Stark shift of difluoroacetic acid at 80 kV/cm

Treat difluoroacetic acid (SMILES O=C(O)C(F)F), with the dihedrals H–C–C–O(terminal) near 125° and O–C–O–H near 0°, as a rigid rotor with principal axes a, b and c, ignoring nuclear spin and any torsion or inversion (whose tunnelling can average away a component of a real dipole). Its calculated dipole (B3LYP/def2-SVPD) is 1.61 D along the a axis, 1.59 D along the b axis and 1.61 D along the c axis. With no angular momentum about the field, a state is a function of the field's direction n = (x, y, z) in the frame (a, b, c). In GHz, with its rounded rotational constants, a coupling of 0.5034 per D·kV/cm and L = −i n×∇ on the unit sphere,

H = 5.52 L_x² + 3.27 L_y² + 2.27 L_z² − 64.8x − 64y − 64.8z.

Bound its lowest eigenvalue E, and how well 80 kV/cm orients the dipole. All claims are about this model, not about experiment.

Bounds, including derived ones and any figure marked "at least", are rounded outwards (lower ones down, upper ones up), and the field term's minimum is rounded down. Gaps and percentages come from the printed bounds.

The field term alone gives E ≥ −111.777. To use the kinetic energy, take Barta's bound E ≥ min Hψ/ψ with ψ = exp(k·n). The linear part of this local energy is (5.54k_x − 64.8)x + (7.79k_y − 64)y + (8.79k_z − 64.8)z, and the rest is −5.52(n×k)_x² − 3.27(n×k)_y² − 2.27(n×k)_z². Cancelling the linear part, with k ≈ (11.7, 8.22, 7.37), proves E ≥ −1082, worse than before. The better choice k = (2.05, 1.85, 1.83) has

Hψ/ψ ≈ −53.443x − 49.589y − 48.714z − 18.72x² + 17.218xy + 24.535xz − 28.026y² + 37.376yz − 32.634z².

Add 49.7(x² + y² + z² − 1), which is zero, and complete the squares:

30.98(x + 0.2779y + 0.396z − 0.8625)² + 19.28(y + 0.7924z − 0.9008)² + 0.101(z − 0.1306)² − 88.395.

Done in exact fractions, this gives E ≥ −88.40.

From above, k = (2.4, 2.2, 2.15) has |⟨n⟩| = coth 2|k| − 1/(2|k|) = 0.871848, with |k| = 3.90160, and energy (0.871848/3.90160)(2.77·2.4² + 3.895·2.2² + 4.395·2.15² − 64.8·2.4 − 64·2.2 − 64.8·2.15). Hence E ≤ −85.02.

For a convergent ladder, keep the spherical harmonics up to J, and within the rest replace the field term by its minimum, about −111.777. That lowers H and leaves only shell J + 1 coupled; higher shells lie above 2.27(J + 2)(J + 3) − 111.777. At J = 0 the coupled levels solve E = −64.8²/[3(−106.2 − E)] − 64²/[3(−104.0 − E)] − 64.8²/[3(−103.0 − E)], and the bound is the least of all these.

J | lower | Ritz (upper) | gap/|E| | time
0 | −136 | 0 | 160% | 5 ms
1 | −125 | −60 | 76% | 5 ms
2 | −109 | −78 | 36% | 5 ms
3 | −91.8 | −83.8 | 9.4% | 5 ms
4 | −85.64 | −85.00 | 0.75% | 6 ms
5 | −85.224 | −85.182 | 0.049% | 8 ms
6 | −85.2023 | −85.2002 | 0.0025% | 9 ms
7 | −85.201400 | −85.201320 | 9.4×10⁻⁵% | 10 ms
8 | −85.201371 | −85.201368 | 3.5×10⁻⁶% | 20 ms

So the exponentials miss E by 3.8% from below and 0.21% from above, and the ladder passes them at J = 4 and J = 5. Second-order perturbation theory, −(64.8²/5.54 + 64²/7.79 + 64.8²/8.79)/3 = −587, is too low by at least 500. Harmonic libration about the field, with quanta 24.71 and 32.20, gives half their sum less 111.777, or −83.32, too high by at least 1.8. Taken alone, the dipole along a gives [−47.300, −47.299], the dipole along b gives [−43.923, −43.922] and the dipole along c gives [−43.298, −43.297]; their sum is too low by at least 49.

E is concave in the field, and its slope against the relative field is −√(64.8² + 64² + 64.8²)⟨cos⟩, for the angle between dipole and field. At 79.2 and 80.8 kV/cm it is at least −84.22642 and −86.17704, against at most −85.20136 midway. So (−84.22642 + 85.20136)/0.01 ≤ √(64.8² + 64² + 64.8²)⟨cos⟩ ≤ (−85.20136 + 86.17704)/0.01, and for difluoroacetic acid ⟨cos⟩ lies in [0.87221, 0.87289]. The last Ritz state has ⟨n⟩ = (0.537, 0.494, 0.48), uncertified, for a dipole along (0.58, 0.573, 0.58). The next eigenvalue of this H, 5.54 above E without a field, lies in [−60.56061, −60.56054] by the last row's matrices, which is 24.6407 to 24.6409 above it.

Gaps and ratios use the printed bounds unless stated. Intermediate decimals and uncertified values are each rounded from full precision. The comparisons with E use the table's best bounds, which are tighter than the worked exponentials'.